Three spin-½ fermions in a row of four wells, in one dimension

Three spin-½ fermions (ħ = m = 1) move in the continuum on the whole line, in the potential v(x) = −6 exp(−(x + 3.75)²/0.5625) − 6 exp(−(x + 0.75)²/0.5625) − 7 exp(−(x − 1.25)²/0.5625) − 6.5 exp(−(x − 3.75)²/0.5625). They have the Rydberg-dressed repulsion w(r) = 0.5/[1 + (r/2)⁶]. E is the lowest doublet, and E′ the lowest quartet.

Bounds, including those on v and orbital energies, are rounded outwards (lower ones down, upper ones up). Gaps come from the printed numbers.

Cutting the line at ±7 with Neumann conditions can only lower E, and v ≥ −0.001 outside. With one, two or three particles out there, their repulsion dropped and the rest bounded as below, the energy is at least −9.341 − 0.001 = −9.342, −4.911 − 2 × 0.001 = −4.913 or −3 × 0.001 = −0.003. So a lower bound for |x| < 7 holds on the whole line, up to −9.342.

Inside the cuts, orbitals 1 to 6 have energies of at least −4.911, −4.436, −4.075, −4.026, −1.753, −1.148. Dropping w gives E ≥ −2 × 4.911 − 4.436 = −14.258.

A preliminary trial state gives E ≤ −13.51. Bazley's inequality w ≥ P[P(w + c)⁻¹P]⁻¹P − c holds for any projection P and shift c > 0. If P keeps the orbital products with energy under the cutoff −13.51 + 3c, all others stay at or above −13.51, and a finite matrix gives the bound. Projected singly, the pairs in the orbitals (1,1,2), even or odd under exchange, would trade means for harmonic means:
pair | number | ⟨w⟩ | 1/⟨1/(w + 0.15)⟩ − 0.15
(1,1) even | 1 | 0.488 | 0.478
(1,2) odd | 1.5 | 0.137 − 0.002 ≈ 0.135 | 0.100
(1,2) even | 0.5 | 0.137 + 0.002 ≈ 0.139 | 0.101
First order is about −14.258 + 0.488 + 1.5 × 0.135 + 0.5 × 0.139 ≈ −13.498. The cutoff −13.06 keeps eight doublets and gives −13.576. The best trial state's main configurations in the first eight orbitals have these uncertified weights.
orbitals | energy | in that matrix's lowest state | in the best trial state
(1,1,2) | −2 × 4.911 − 4.436 = −14.258 | 0.9798 | 0.9791
(1,2,3) | −4.911 − 4.436 − 4.075 = −13.422 | 0.0196 | 0.0181
(1,1,6) | −2 × 4.911 − 1.148 = −10.970 | left out | 0.0012
(1,2,5) | −4.911 − 4.436 − 1.753 = −11.100 | left out | 0.0004
(1,1,5) | −2 × 4.911 − 1.753 = −11.575 | left out | 0.0004
(1,2,4) | −4.911 − 4.436 − 4.026 = −13.373 | 0.0003 | 0.0002
all others | – | 0.0003 | 0.0006

Rayleigh–Ritz with walls at ±7 gives upper bounds, and gaps are relative to w's effect, 0.740.
c | cutoff | Neumann states | lower | upper | gap | time
0.15 | −13.06 | 8 | −13.576 | −13.509 | 9.1% | 50 ms
1 | −10.51 | 30 | −13.5221 | −13.5160 | 0.82% | 80 ms
2 | −7.51 | 148 | −13.51819 | −13.51745 | 0.10% | 90 ms
3 | −4.51 | 386 | −13.51781 | −13.51759 | 0.030% | 0.18 s
5 | 1.49 | 1326 | −13.517669 | −13.517642 | 0.0036% | 1.7 s
So −13.517669 ≤ E ≤ −13.517642. Removing particles in turn (the least spin is lowest, by Lieb–Mattis) leaves two particles in [−9.34046, −9.34045], costing 4.177182 to 4.177219, then one particle in [−4.91072, −4.91071], costing 4.42973 to 4.42975.

The same method encloses the other state.
state | bound without w (inside the cuts) | main orbitals and weight | lower | upper | minus E
lowest quartet | −13.422 | (1,2,4), 96% | −13.2385211 | −13.2385128 | [0.2791209, 0.2791562]

Other repulsions give:
w | E | E′ − E
0.05/[1 + (r/2)⁶] | [−14.18155, −14.18154] | [0.80095, 0.80097]
0.125/[1 + (r/2)⁶] | [−14.06862, −14.06859] | [0.72777, 0.72781]
0.25/[1 + (r/2)⁶] | [−13.88227, −13.88219] | [0.57694, 0.57704]
0.75/[1 + (r/2)⁶] | [−13.18685, −13.18665] | [0.01274, 0.01297]